Ising model on the rectangular lattice, with J₁, J₂, J₄, W and h

The infinite rectangular lattice consists of the integer points (x, y), with metric R² = x² + 2y². Each site has a spin σ = ±1, and H = Σ J σᵢσⱼ + Σ W σᵢσⱼσₖ − Σ h σᵢ, counting each pair once, with couplings labelled by symmetry class. W acts on every image of the right triangle (0,0), (1,0), (0,1) (4 per site).

class | R² | example | pairs per site
1 | 1 | (0,0) to (1,0) | 1
2 | 2 | (0,0) to (0,1) | 1
4 | 4 | (0,0) to (2,0) | 1

Bound the ground-state energy per site, E₀, for (J₁, J₂, J₄, W, h) = (−8, 4, 4, 1, 5), (4, −2, 1, 1, 7), (20, −6, 15, −2, 1), (4, 2, −3, 2, 25) and (12, 5, 8, −4, 17).

With spatial averages M = ⟨σ⟩, C = ⟨σᵢσⱼ⟩ and T = ⟨σᵢσⱼσₖ⟩, the energy per site is E = J₁C₁ + J₂C₂ + J₄C₄ + 4WT − hM. An inequality that holds in every state of a small cluster can be averaged over all the cluster's symmetry images. That makes it a linear constraint on these moments in any configuration, periodic or not. Below, a, b, c, … are the values on a cluster's sites, in order, and brackets give the classes of their pairs. Each step adds a constraint that the last optimum violates, and minimizes E again. The steps were picked from a wider search, with the final certificate known.

For (−8, 4, 4, 1, 5), E = −5M − 8C₁ + 4C₂ + 4C₄ + 4T. Term by term, E ≥ −25 at the moments (M, C₁, C₂, C₄, T) = (1, 1, −1, −1, −1).
On the pair a (0,0), b (2,0) [in class 4], L₁ = ⟨(1−a)(1−b)⟩ = 1 − 2M + C₄ ≥ 0. It was −2 at the last optimum; now linear programming gives E ≥ −20 at (0, 1, −1, −1, −1).
On the straight row a (0,0), b (1,0), c (2,0) [ab, bc in class 1; ac in 4], ⟨(a−b+c)²⟩ = 3 − 4C₁ + 2C₄ ≥ 1, as the sum is odd, so L₂ = 1 − 2C₁ + C₄ ≥ 0. It was −2; now E ≥ −17 at (1, 1, −1, 1, −1).
On (0,0), (0,1) [in class 2], L₃ = ⟨(1−a)(1−b)⟩ = 1 − 2M + C₂ ≥ 0. It was −2; now E ≥ −12 at (0, 1, −1, 1, −1).
On (0,0), (1,0), (0,1) [ac in class 2; abc in T], ⟨(1−a)(1+b)(1−c) + (1+a)(1+b)(1+c)⟩ = 2 + 2M + 2C₂ + 2T, so L₄ = 1 + M + C₂ + T ≥ 0. It was −1; now E ≥ −11 at (1/3, 1, −1/3, 1, −1).
On (0,0), (1,0), (0,1) [ab in class 1; abc in T], ⟨(1−a)(1+b)(1−c) + (1+a)(1−b)(1−c)⟩ = 2 − 2M − 2C₁ + 2T, so L₅ = 1 − M − C₁ + T ≥ 0. It was −4/3; now E ≥ −49/5 at (1/5, 1/5, −3/5, −3/5, −3/5).
On the rectangle a (0,0), b (1,0), c (0,1), d (1,1), add these lines, whose means follow the arrows:
  ac + bd → 2C₂
  abc + abd + acd + bcd → 4T
Over 2⁴ states the least sum is −2, so L₆ = 1 + C₂ + 2T ≥ 0. It was −4/5; now E ≥ −25/3 at (1/3, 1/3, −1/3, −1/3, −1/3).
The certificate is E + 25/3 = (1/6)L₁ + (23/6)L₂ + (13/6)L₃ + (1/3)L₅ + (11/6)L₆, in which no term is negative. From above, a search of periodic cells suggests σ = −1 only where x + 3y ≡ 0, 1 mod 6 (6-site cell). Per cell 2 of 6, 4 of 6 and 4 of 6 pairs are antiparallel, which matches the optimum, so E₀ = −25/3.
Relative to the ordering energy (a uniformly random configuration’s energy minus this one’s), 25/3, the gap went 200%, 140%, 104%, 44%, 32%, 18%, 0, and dropping one constraint reopens it to 2.0% (L₁), 92% (L₂), 26% (L₃), 8.0% (L₅) or 18% (L₆). For general couplings the multipliers are (2J₁ − 2J₂ + 4J₄ + 4W + h)/6 on L₁, (2J₂ + 2J₄ − 2J₁ − 4W − h)/6 on L₂, (4J₂ + h − J₁ − 2J₄ − 8W)/6 on L₃, (4W + h − J₁ − 2J₂ − 2J₄)/3 on L₅ and (J₁ + 2J₂ + 2J₄ + 8W − h)/6 on L₆. Varying h alone, the proof holds for 4 ≤ h ≤ 16. Below 4 the structure is beaten by σ = −1 only where y ≡ 0 mod 2 (2-site cell), with moments (0, 1, −1, 1, 0). Above 16 it is beaten by σ = +1 everywhere, with moments (1, 1, 1, 1, 1).

For (4, −2, 1, 1, 7), E = −7M + 4C₁ − 2C₂ + C₄ + 4T. With L₁ to L₆, E ≥ −16 at (1, −1, 1, 1, −1).
On (0,0), (1,0) [in class 1], L₇ = ⟨(1−a)(1−b)⟩ = 1 − 2M + C₁ ≥ 0. It was −2; now E ≥ −11 at (0, −1, 1, −1, −1).
On the sites of L₂, (a+b+c)² ≥ 1 gives L₈ = 1 + 2C₁ + C₄ ≥ 0. It was −2; now E ≥ −10 at (1/3, −1/3, 1, −1/3, −1).
On the sites of L₄, ⟨(1−a)(1−b)(1+c) + (1+a)(1−b)(1−c)⟩ = 2 − 2M − 2C₂ + 2T, so L₉ = 1 − M − C₂ + T ≥ 0. It was −4/3; now E ≥ −58/9 at (1/3, −1/3, 1/9, −1/3, −5/9).
On the sites of L₆, add:
  ab + cd → 2C₁
  abc + abd + acd + bcd → 4T
Over 2⁴ states the least sum is −2, so L₁₀ = 1 + C₁ + 2T ≥ 0. It was −4/9; now E ≥ −6 at (1/3, −1/3, 1/3, −1/3, −1/3).
On a (−1,0), b (0,0), c (1,0), d (0,1), add:
  d − (a + b + c) → −2M
  ab + bc → 2C₁
  −bd → −C₂
  ac → C₄
  abd + bcd → 2T
Over 2⁴ states the least sum is −2, so L₁₁ = 2 − 2M + 2C₁ − C₂ + C₄ + 2T ≥ 0. It was −2/3; now E ≥ −11/2 at (1/2, 0, 0, 0, −1/2).
The certificate is E + 11/2 = (1/4)L₆ + (15/8)L₇ + (5/4)L₉ + (1/8)L₁₀ + L₁₁. Take σ = −1 only where x + 2y ≡ 0 mod 4 (4-site cell). Per cell 2 of 4, 2 of 4 and 2 of 4 pairs are antiparallel, which matches the optimum, so E₀ = −11/2.
Relative to the ordering energy, 11/2, the gap went 191%, 100%, 82%, 17%, 9.1%, 0, and dropping one constraint reopens it to 45% (L₇), 18% (L₉), 1.8% (L₁₀) or 9.1% (L₁₁). Dropping just L₆ costs nothing. As C₁ = −(1/2)L₆ + (1/4)L₇ − (1/2)L₉ + (3/4)L₁₀, any configuration within ε of E₀ has −2ε ≤ C₁ ≤ 6ε.

For (20, −6, 15, −2, 1), E = −M + 20C₁ − 6C₂ + 15C₄ − 8T. With L₁ to L₁₁, E ≥ −29 at (0, 0, 1, −1, 1).
On the sites of L₄, ⟨(1−a)(1+b)(1+c) + (1+a)(1+b)(1−c)⟩ = 2 + 2M − 2C₂ − 2T, so L₁₂ = 1 + M − C₂ − T ≥ 0. It was −1; now E ≥ −23 at (0, 0, 0, −1, 1).
On the sites of L₁₁, add:
  ac → C₄
  −(abd + bcd) → −2T
Over 2⁴ states the least sum is −1, so L₁₃ = 1 + C₄ − 2T ≥ 0. It was −2; now E ≥ −21 at (0, 0, 1, −1, 0).
The certificate is E + 21 = (1/2)L₁ + 10L₈ + 4L₁₃ + 6(1 − C₂) + (1/2)(1 + C₄). Take σ = −1 only where x ≡ 0, 1 mod 4 (4-site cell). Per cell 2 of 4, 0 of 4 and 4 of 4 pairs are antiparallel, which matches the optimum, so E₀ = −21.
Relative to the ordering energy, 21, the gap went 38%, 9.5%, 0, and dropping one constraint reopens it to 73% (L₈) or 9.5% (L₁₃). Dropping just L₁ costs nothing. For general couplings the multipliers are h/2 on L₁, J₁/2 on L₈, −2W on L₁₃, −J₂ on (1 − C₂) and (2J₄ + 4W − J₁ − h)/2 on (1 + C₄). Varying h alone, the proof holds for 0 ≤ h ≤ 2. Above 2 the structure is beaten by σ = −1 only where x ≡ 0 mod 3 (3-site cell), with moments (1/3, −1/3, 1, −1/3, 1/3).

For (4, 2, −3, 2, 25), E = −25M + 4C₁ + 2C₂ − 3C₄ + 8T. With L₁ to L₁₃, E ≥ −39/2 at (1/2, 0, 0, 1, −1/2).
The certificate is E + 39/2 = (5/8)L₃ + (21/4)L₅ + (11/8)L₆ + (37/4)L₇ + 3(1 − C₄). Take σ = −1 only where 2x + y ≡ 0 mod 4 (4-site cell). Per cell 2 of 4, 2 of 4 and 0 of 4 pairs are antiparallel, which matches the optimum, so E₀ = −39/2.
Relative to the ordering energy, 39/2, dropping one constraint reopens the gap to 4.3% (L₃) or 13% (L₇). Dropping just L₅ or L₆ costs nothing. The simpler choice of σ = +1 everywhere has moments (1, 1, 1, 1, 1), so the certificate's nonzero term is L₆ = 4, and it lies (11/8)·4 = 11/2 above the lower bound.

For (12, 5, 8, −4, 17), E = −17M + 12C₁ + 5C₂ + 8C₄ − 16T. With L₁ to L₁₃, E ≥ −25 at (0, −1, −1, 1, 1).
On the sites of L₄, ⟨(1−a)(1−b)(1−c) + (1+a)(1−b)(1+c)⟩ = 2 − 2M + 2C₂ − 2T, so L₁₄ = 1 − M + C₂ − T ≥ 0. It was −1; now E ≥ −20 at (0, −1, 0, 1, 1).
On the sites of L₅, ⟨(1−a)(1−b)(1−c) + (1+a)(1+b)(1−c)⟩ = 2 − 2M + 2C₁ − 2T, so L₁₅ = 1 − M + C₁ − T ≥ 0. It was −1; now E ≥ −58/3 at (1/3, −1/3, −1/3, −1/3, 1/3).
On a (0,0), b (1,0), c (2,0), d (0,1), e (1,1), add:
  −(a + e) − 2(b + c) → −6M
  2bc + ab + de → 4C₁
  ad + be → 2C₂
  2ac → 2C₄
  −(abd + bde) − 2(abe + bce) → −6T
Over 2⁵ states the least sum is −4, so L₁₆ = 2 − 3M + 2C₁ + C₂ + C₄ − 3T ≥ 0. It was −4/3; now E ≥ −13 at (0, 0, −1, −1, 0).
The certificate is E + 13 = L₁ + L₈ + (1/2)L₁₃ + 5L₁₆ + (1/2)(1 + C₄). Take σ = −1 only where x + 2y ≡ 0, 1 mod 4 (4-site cell). Per cell 2 of 4, 4 of 4 and 4 of 4 pairs are antiparallel, which matches the optimum, so E₀ = −13.
Relative to the ordering energy, 13, the gap went 92%, 54%, 49%, 0, and dropping one constraint reopens it to 6.2% (L₁), 9.2% (L₈), 3.8% (L₁₃) or 49% (L₁₆). As M = −(1/2)L₁ + (1/2)(1 + C₄), any configuration within ε of E₀ has −(1/2)ε ≤ M ≤ ε.

The searches whose results were kept took 0.9 s.